Josephson array at offset charge 1/2 on the square bilayer: moment bootstrap

On the infinite square bilayer (one layer directly above the other), each site has a phase θ and an integer charge n = −i∂/∂θ. A site has 4 in-plane bonds and 1 interlayer bond. With ν = n − 1/2 and θ_ij = θ_i − θ_j,
H = ½ Σ ν_i² − (1/3) Σ_in-plane cos θ_ij − (1/3) Σ_interlayer cos θ_ij.
Bound the ground-state energy per site, e.

Bounds and proved ranges are rounded outwards (lower ends down, upper ends up). Gaps come from the rounded bounds.

A first lower bound is an uncertainty relation. Let C + iS = (1/3) Σ_in-plane exp i(θ − θ_j) + (1/3) exp i(θ − θ_interlayer) around a site, so that C² + S² ≤ 25/9. For A = ν − i(1/2)S, A†A ≥ 0 reads ν² ≥ ½C − ¼S². A site's energy is at least ½ν² − ½C ≥ (1/8)C² − ¼C − 25/72, so e ≥ −17/36. Using instead ν² ≥ 1/4 and C ≤ 5/3 gives −17/24.

Trial states give the upper bounds −0.2438 from a mean-field product with ⟨n⟩ = 0.50 and |⟨exp iθ⟩| = 0.75; −0.2496 from a product of clusters of 4 sites.

The bootstrap works with the moments of a large periodic lattice's ground state, which stays a ground state when averaged over the space group, complex conjugation, the global phase and (θ, ν) → (−θ, −ν). Let 1 be a neighbour of site 0 across an in-plane bond and 2 be a neighbour across an interlayer bond, with a prime for another such neighbour, and average over the choices. Products are Weyl-ordered. Then
e = ½⟨ν²⟩ − (2/3)⟨cos(θ₀ − θ₁)⟩ − (1/6)⟨cos(θ₀ − θ₂)⟩.
Minimizing this under constraints that the ground state obeys gives a lower bound. For any operators O, the matrix ⟨O†O′⟩ is positive (positivity), and ⟨[H, O]⟩ = 0 (stationarity). As no O can lower the energy, the matrix G(O, O′) = ½⟨O†[H, O′] + O′†[H, O]⟩ is positive too (stability). For example,
⟨[H, ν₀ exp i(θ₀ − θ₁)]⟩ = −1/6 − ½⟨cos(θ₁ − θ₁′)⟩ − (1/6)⟨cos(θ₁ − θ₂)⟩ − ⟨ν₀ν₁ cos(θ₀ − θ₁)⟩ + ⟨ν₀² cos(θ₀ − θ₁)⟩ + (1/6)⟨cos(2θ₀ − 2θ₁)⟩ + ½⟨cos(2θ₀ − θ₁ − θ₁′)⟩ + (1/6)⟨cos(2θ₀ − θ₁ − θ₂)⟩ = 0
⟨[H, ν₀ exp i(θ₀ − θ₂)]⟩ = −1/6 − (2/3)⟨cos(θ₁ − θ₂)⟩ − ⟨ν₀ν₂ cos(θ₀ − θ₂)⟩ + ⟨ν₀² cos(θ₀ − θ₂)⟩ + (1/6)⟨cos(2θ₀ − 2θ₂)⟩ + (2/3)⟨cos(2θ₀ − θ₁ − θ₂)⟩ = 0
G(ν, ν) = (2/3)⟨cos(θ₀ − θ₁)⟩ + (1/6)⟨cos(θ₀ − θ₂)⟩
G(exp(iθ), exp(iθ)) = 1/2
G(ν exp(iθ), ν exp(iθ)) = 1/8 + (3/2)⟨ν²⟩ + (2/3)⟨cos(θ₀ − θ₁)⟩ + (1/6)⟨cos(θ₀ − θ₂)⟩
G(exp(iθ), ν exp(iθ)) = 1/4 + ⟨ν²⟩

The first rung is positivity for the operators 1, ν₀, and ν_j and exp ±iθ_0j for the 5 neighbours j of site 0. Later rungs add stationarity and stability, which grow with the moments in use, and these groups of operators (not counting any that the first rung has):
phases (18 operators): exp iθ within two steps
far (52 operators): ν and exp iθ_ij on bonds with an end within one step
two-step (44 operators): exp iθ_ik for two-step paths ijk that contain site 0
doubles (70 operators): exp 2iθ_ij on bonds at site 0, and exp ±i(θ_ji + θ_jk) for paths ijk that contain site 0
kicks (32 operators): exp iθ_i times 1, ν_i, ν_j or exp iθ_ij on the same bonds
currents (20 operators): ν_i exp ±iθ_ij there
integers: ⟨O†N(N − 1)O′⟩ is positive for phase factors O, as N = n₀ or n₀ + n_j is a whole number
Each dual certificate is checked in interval arithmetic. Its residual is controlled by a priori bounds from ⟨ν²⟩ ≤ 2.0, which holds because e is at most the energy of n = 0.

Each row keeps the earlier constraints. Where there was a choice, the first column shows the gap that each candidate would leave, and the best was taken. Gaps to −0.2496 are relative to the best trial state's gain over the state n = 0, which is 1/8 + 0.2496 = 0.3746.
gap if added | added | moments | largest matrix | e ≥ | gap | seconds (other candidates excluded)
– | first rung | 16 | 17 | −0.3893 | 37% | 0.01
phases 37%, far 33%, two-step 28%, doubles 23%, kicks 20%, currents 20%, integers 37%, stationarity 37%, stability 37% | kicks | 51 | 32 | −0.3233 | 20% | 0.04
phases 18%, far 19%, two-step 19%, doubles 20%, currents 20%, integers 20%, stationarity 19%, stability 19% | phases | 74 | 44 | −0.3156 | 18% | 0.05
far 17%, two-step 18%, doubles 18%, currents 18%, integers 18%, stationarity 17%, stability 18% | far | 132 | 69 | −0.3149 | 17% | 0.1
two-step 17%, doubles 17%, currents 16%, integers 17%, stationarity 17%, stability 17% | currents | 160 | 89 | −0.3077 | 16% | 0.2
two-step 14%, doubles 13%, integers 14%, stationarity 14%, stability 13% | stability | 381 | 89 | −0.2986 | 13% | 0.4
two-step 13%, doubles 11%, integers 12%, stationarity 13% | doubles | 894 | 159 | −0.2925 | 11% | 2
two-step 11%, integers 11%, stationarity 11% | two-step | 1041 | 203 | −0.2912 | 11% | 6
integers 11%, stationarity 11% | integers | 1209 | 203 | −0.2899 | 11% | 8
– | stationarity | 1209 | 203 | −0.2891 | 11% | 10
The last rung has 85 stationarity equations. Its gap is 13% without currents, 13% without far, 12% without doubles, 12% without stability and still 11% without any one of two-step, integers, stationarity, kicks or phases.

Some optimal moments of the first and last rungs follow. They are uncertified, and quantities at an optimum use their unrounded values. Extremizing a moment on the last rung, with the energy held below the best trial state's, proves a range for it. A dash marks a first-rung moment that isn't in e, or a range that wasn't calculated.
moment | first rung | last rung | proved range
⟨ν²⟩ | 0.31 | 0.46 | 0.40 to 0.58
⟨cos(θ₀ − θ₁)⟩ | 0.65 | 0.63 | 0.52 to 0.67
⟨cos(θ₀ − θ₂)⟩ | 0.65 | 0.63 | 0.34 to 0.67
⟨ν₀ν₁⟩ | – | −0.064 | –
⟨cos(2θ₀ − 2θ₁)⟩ | – | 0.156 | –
At the last optimum, G(exp(iθ), ν exp(iθ))² ≤ G(exp(iθ), exp(iθ)) G(ν exp(iθ), ν exp(iθ)) reads 0.714² ≤ 0.500 × 1.34. In all, −0.2891 ≤ e ≤ −0.2496. Fitted to the last rung's moments, the operator A ≈ ν₀ − 0.3i Σ_in-plane sin θ_0j − 0.3i Σ_interlayer sin θ_0j + 0.04i Σ_in-plane sin 2θ_0j + 0.035i Σ_interlayer sin 2θ_0j has ⟨A†A⟩ = 0.020 before rounding, against 0.46 for its first term alone, so its square is a nearly tight constraint.

With kicks, phases, far, currents and stability added, at other Josephson couplings:
factor | e ≥ | trial state's e | ⟨ν²⟩
1/4 | −0.015 | 0.060 | 0.004 to 0.34
1/2 | −0.079 | −0.028 | 0.02 to 0.44
2 | −0.867 | −0.824 | 0.56 to 0.85
4 | −2.166 | −2.083 | 0.92 to 1.20